The 6hφ level of ClH¹⁷⁺ at R = 2.5 bohr

An electron in ℝ³ has H = −½Δ − 17/r_A − 1/r_B in atomic units, with A and B fixed 2.5 apart. In ξ = (r_A+r_B)/2.5 and η = (r_B−r_A)/2.5, 6hφ has axial angular momentum m = 3, no node in ξ and 2 nodes in η. We enclose the 6hφ eigenvalue E.

Bounds are rounded outwards (lower ones down, upper ones up). Gaps and percentages come from the printed numbers, unless stated otherwise.

At R = 0 the level is the 6h state of charge 18, at −9/2. 4fφ, 5gφ and 6hφ never cross, so at large R they end at −289/32 (n = 4 on A), −289/50 (n = 5 on A) and −289/72 (n = 6 on A), 6hφ with parabolic numbers n₁ = 0, n₂ = 2.

With E = −(8/25)p², 2r_Ar_B(H−E) splits into
X = −∂(ξ²−1)∂ + 9/(ξ²−1) + p²(ξ²−1) − 45ξ on ξ > 1 and Y = −∂(1−η²)∂ + 9/(1−η²) + p²(1−η²) − 40η on |η| < 1.
Let α be X's lowest eigenvalue, and β Y's third. Both grow with p, and they cancel at the p of 6hφ. So any p and λ with α ≥ λ ≥ −β prove E ≥ −(8/25)p², and the reverse inequalities prove the reverse.

For a lower bound take p = 3.74 and λ = −38, and put ν = 45/2p = 1125/187 and x = 7.48(ξ−1). Expand in Laguerre functions, f = x^(3/2) e^(−x/2) Σ cₖLₖ⁽³⁾(x), whose squared norms go as the binomials C(k+3,3). X is the diagonal 14.96(k+2) − ν(ν−1) − 45, plus D†D with D = x d/dx + x/2 − 938/187, minus 33.66/(x+14.96). D†D is a sum of squares that link neighbouring k. The last term is −9/4 plus more squares, since f²x/(x+14.96) is the minimum of (f−d)² + xd²/14.96 over a second series d with coefficients dₖ. Dropping the squares that reach k ≥ 3 can only lower X + 38. It leaves a diagonal tail ≥ 35.3 and this form, exact in the proof and rounded here:
−9.507c₀² + 21.81c₁² + 204.1c₂² + (3.516c₀ + 4c₁)² + 4(2.516c₁ + 5c₂)² + 2.25(c₀ − d₀)² + 9(c₁ − d₁)² + 22.5(c₂ − d₂)² + 0.6016(d₀ − d₁)² + 3.008(d₁ − d₂)².
Gaussian elimination, here and below on the exact form, gives the pivots 2.85 (d₀), 3.33 (c₀), 12.4 (d₁), 8.80 (c₁), 24.5 (d₂), 32.3 (c₂). Each negative one counts an eigenvalue under λ, and with no negative pivot, α ≥ −38.

On series Σ (2l+1)uₗPₗ⁽³⁾(η) of associated Legendre functions, Y − 38 has the form Σ C(l+3,6)[(2l+1)(l²+l−78)uₗ² + 40(l+4)(uₗ−uₗ₊₁)² + 13.9876(l+4)(l+5)(uₗ−uₗ₊₂)²/(2l+3)]. Dropping the squares that reach l ≥ 11 leaves a tail ≥ 54 and this symmetric 8×8 band matrix:
l | diagonal | to l+1 | to l+2 | pivot
3 | −94.97 | −280 | −87.03 | −95.0
4 | −493.1 | −2240 | −640.9 | 332
5 | 334.5 | −10080 | −2711 | −11419
6 | 13625 | −33600 | −8616 | 29319
7 | 82219 | −92400 | −22808 | 51552
8 | 328711 | −221760 | −53059 | 127108
9 | 935720 | −480480 | – | 366541
10 | 1.687×10⁶ | – | – | 709184
With 2 negative pivots, β ≥ 38 and E ≥ −(8/25)(3.74)² ≥ −4.477.

For an upper bound keep every square, but set the coefficients with k ≥ 3 or l ≥ 11 to zero, which can only raise α and β. At p = 3.7, λ = −38.5 and ν = 225/37, X + 38.5 gives
−10.05c₀² + 19.01c₁² + 195.5c₂² + (3.581c₀ + 4c₁)² + 4(2.581c₁ + 5c₂)² + 10(1.581c₂)² + 2.25(c₀ − d₀)² + 9(c₁ − d₁)² + 22.5(c₂ − d₂)² + 0.6081(d₀ − d₁)² + 3.041(d₁ − d₂)² + 9.122d₂²,
which is about −6.4 at (d₀, c₀, d₁, c₁, d₂, c₂) = (12, 17, −2, −4, 0, 1), so α < −38.5. Y − 38.5 gives Σ C(l+3,6)[(2l+1)(l²+l−78.5)uₗ² + 40(l+4)(uₗ−uₗ₊₁)² + 13.69(l+4)(l+5)(uₗ−uₗ₊₂)²/(2l+3)]:
l | diagonal | to l+1 | to l+2 | pivot
3 | −100.3 | −280 | −85.18 | −100
4 | −538.2 | −2240 | −627.3 | 243
5 | 120.9 | −10080 | −2654 | −16286
6 | 12882 | −33600 | −8433 | 25531
7 | 80102 | −92400 | −22323 | 42610
8 | 323472 | −221760 | −51930 | 73261
9 | 1.036×10⁶ | −480480 | – | −12019
10 | 2.843×10⁶ | – | – | 4.08×10⁷
With 3 negative pivots, β < 38.5 and E < −4.380.

Keeping N Laguerre and L Legendre terms, and tuning p, gives these bounds on E. The spreads are the distances between the two bounds on α, and on β, at the true p.
N | L | α spread | β spread | lower | upper | gap/(−E) | time
0 | 0 | – | – | −19.7 | none | – | 8 ms
2 | 4 | 2 | 29 | −7.57 | −3.74 | 87% | 9 ms
2 | 6 | 2 | 7 | −5.13 | −4.30 | 19% | 8 ms
3 | 8 | 0.03 | 0.3 | −4.440 | −4.411 | 0.66% | 9 ms
4 | 10 | 5×10⁻⁵ | 0.002 | −4.41450 | −4.41433 | 0.0039% | 8 ms
4 | 12 | 5×10⁻⁵ | 4×10⁻⁶ | −4.4143441 | −4.4143384 | 0.00013% | 9 ms
5 | 12 | 5×10⁻⁸ | 4×10⁻⁶ | −4.41434054 | −4.41434013 | 9.3×10⁻⁶% | 9 ms
The first row, with no squares, solves 8p + 22.5/p − 506.25/p² = 57.25. With long cuts but one whole group of squares omitted, the bound is −10.4 without 40(1−η) (136% too low), −6.04 without p²(1−η²) (37% too low), −5.19 without D†D (18% too low) and −4.477 without the differences of the dₖ (1.4% too low).

Uncertified, the eigenfunctions of X and Y for 6hφ have ⟨ξ⟩ = 1.845, ⟨ξ²⟩ = 3.553, ⟨η⟩ = 0.152 and ⟨η²⟩ = 0.243. So ⟨1/r_A⟩ = (4/5)(1.845 + 0.152)/(3.553 − 0.243) = 0.483, ⟨1/r_B⟩ = (4/5)(1.845 − 0.152)/(3.553 − 0.243) = 0.409. Their unrounded values give ⟨−½Δ⟩ = 4.20 and, by the virial theorem, dE/dR = 0.085.

Going through the components of 6h up to m = 4, cuts that reach a gap of 0.01% before rounding give:
level | ξ, η nodes | p | N | L | E
6hσ | 0, 5 | 3.9 | 5 | 14 | [−4.9669, −4.9667]
6hπ | 0, 4 | 3.8 | 4 | 13 | [−4.6460, −4.6456]
6hδ | 0, 3 | 3.7 | 4 | 11 | [−4.4982, −4.4978]
6hφ | 0, 2 | 3.7 | 4 | 10 | [−4.4145, −4.4143]
6hγ | 0, 1 | 3.7 | 4 | 9 | [−4.3605, −4.3603]
This proves 6hσ < 6hπ < 6hδ < 6hφ < 6hγ.